Glauber dynamics of the Ising ferromagnet in a field on the star lattice 3.12.12

Every site of the star lattice 3.12.12 (each site has 2 triangle bonds and 1 linking bond) has a spin + or −. A configuration's weight has a factor 5/3 per triangle bond with equal spins, 3 per linking bond with equal spins and 3 per +. At rate 1 each site is redrawn given the rest. Bound the generator's least nonzero decay rate Δ, for all large periodic systems whose sides are multiples of 6 cells.

All bounds and ranges are rounded outwards (lower limits down, upper ones up). The percentage width comes from the printed bounds.

Dobrushin's bound. A one-site difference between two coupled copies heals at rate 1. It spreads to a neighbour no faster than its influence, the total variation by which it changes that neighbour's law. So Δ ≥ 1 − Σ influence. Throughout, outside neighbours are treated as independent, even if shared or adjacent, which only adds cases. A site's law, as one neighbour (the partner) changes, with one row for each value of its odds:
other neighbours | odds +:− without the partner | P(+) if the partner is +, − | influence
triangle bond:
triangle +, linking + | 15:1 | 25/26, 9/10 | 4/65
triangle +, linking − | 5:3 | 25/34, 1/2 | 4/17
triangle −, linking + | 27:5 | 9/10, 81/106 | 36/265
triangle −, linking − | 3:5 | 1/2, 9/34 | 4/17
linking bond:
triangle ++ | 25:3 | 25/26, 25/34 | 50/221
triangle +− | 3:1 | 9/10, 1/2 | 2/5
triangle −− | 27:25 | 81/106, 9/34 | 450/901
Here 1 − (2·4/17 + 1·450/901) gives Δ ≥ 27/901.

Pairs. Minus the generator is a sum H of projectors hₓ = 1 − (conditional average over site x), which commute unless adjacent, so H² ≥ H + Σ{h,h′} over bonds. Also {h,h′} ≥ −c(h + h′), with c the two sites' maximal correlation given the rest. The largest distinct values:
bond | their odds without each other | joint weights | c²
triangle | 5:3, 5:3 | [[25,9], [9,9]] | 144²/(34·18·34·18) = 16/289
linking | 27:25, 27:25 | [[729,225], [225,625]] | 405000²/(954·850·954·850) = 202500/811801
So the largest c on each bond equals the largest influence, and this gains nothing on Dobrushin.

The coefficient of h may depend on the other sites, which h leaves alone. An exact check shows {h,h′} + ah + a′h′ ≥ 0 with these a, listed by the site's odds without its partner, for partner +, −:
linking bond: 25:3 → 0.41, 0.1; 27:25 → 0.63, 0.45; 3:1 → 0.58, 0.23
triangle bond: 15:1 → 0.17, 0; 27:5 → 0.18, 0.06; 5:3 → 0.33, 0.13; 3:5 → 0.39, 0.15
Over its bonds, a site's a add up to 0.41 + 2·0.17 = 0.75 amid triangle ++, linking +; 0.1 + 2·0.33 = 0.76 amid triangle ++, linking −; 0.58 + 0 + 0.18 = 0.76 amid triangle +−, linking +; 0.23 + 0.13 + 0.39 = 0.75 amid triangle +−, linking −; 0.63 + 2·0.06 = 0.75 amid triangle −−, linking +; 0.45 + 2·0.15 = 0.75 amid triangle −−, linking −. The largest possible sum is 0.76, so Δ ≥ 0.24.

Clusters. A semidefinite program shares the products in H² among the bonds and the connected sets of k sites, so that each set's Σb{h,h′} + Σah is ≥ 0 for every boundary. Then Δ ≥ 1 − Σa, summed over the sets that contain a site.
k | shapes | boundary cases | Δ ≥ (each a constant) | Δ ≥ (each a depends on the neighbours) | unknowns in the latter | seconds
2 | 2 | 16 | 0.0299 | 0.256 | 14 | 0.02
3 | 2 | 44 | 0.112 | 0.397 | 46 | 0.08
4 | 3 | 82 | 0.209 | 0.477 | 76 | 0.6
5 | 3 | 148 | 0.274 | 0.512 | 125 | 5
Without the positive products of non-neighbours, k = 5 gives 0.320.

Upper bound. Δ ≤ ⟨H²⟩/⟨H⟩ for any test function. Take Σεₓuₓ, with u = 1, −1 on +, − and ε of one sign. With dₓ = hₓuₓ, the ratio is 1 + 2Σ_bonds Re(ε*ε′)⟨dd′⟩/Σ_sites |ε|²⟨d²⟩. Each average lies between its extremes over all boundary conditions of a surrounding patch:
patch | ⟨d²⟩ | ⟨dd′⟩ triangle | ⟨dd′⟩ linking | Δ ≤
6 sites (0.01 s) | 0.206 to 0.403 | −0.0537 to −0.0169 | −0.154 to −0.05 | 0.793
10 sites (0.01 s) | 0.212 to 0.282 | −0.0298 to −0.0177 | −0.0731 to −0.0537 | 0.685
14 sites (0.02 s) | 0.214 to 0.235 | −0.0237 to −0.0179 | −0.066 to −0.054 | 0.618
20 sites (0.4 s) | 0.214 to 0.223 | −0.0196 to −0.0181 | −0.0585 to −0.0543 | 0.595
Per cell, the last is 1 + (−12·0.0181 − 6·0.0543)/(6·0.223). So 0.512 ≤ Δ ≤ 0.595, a width of 14% of the upper bound.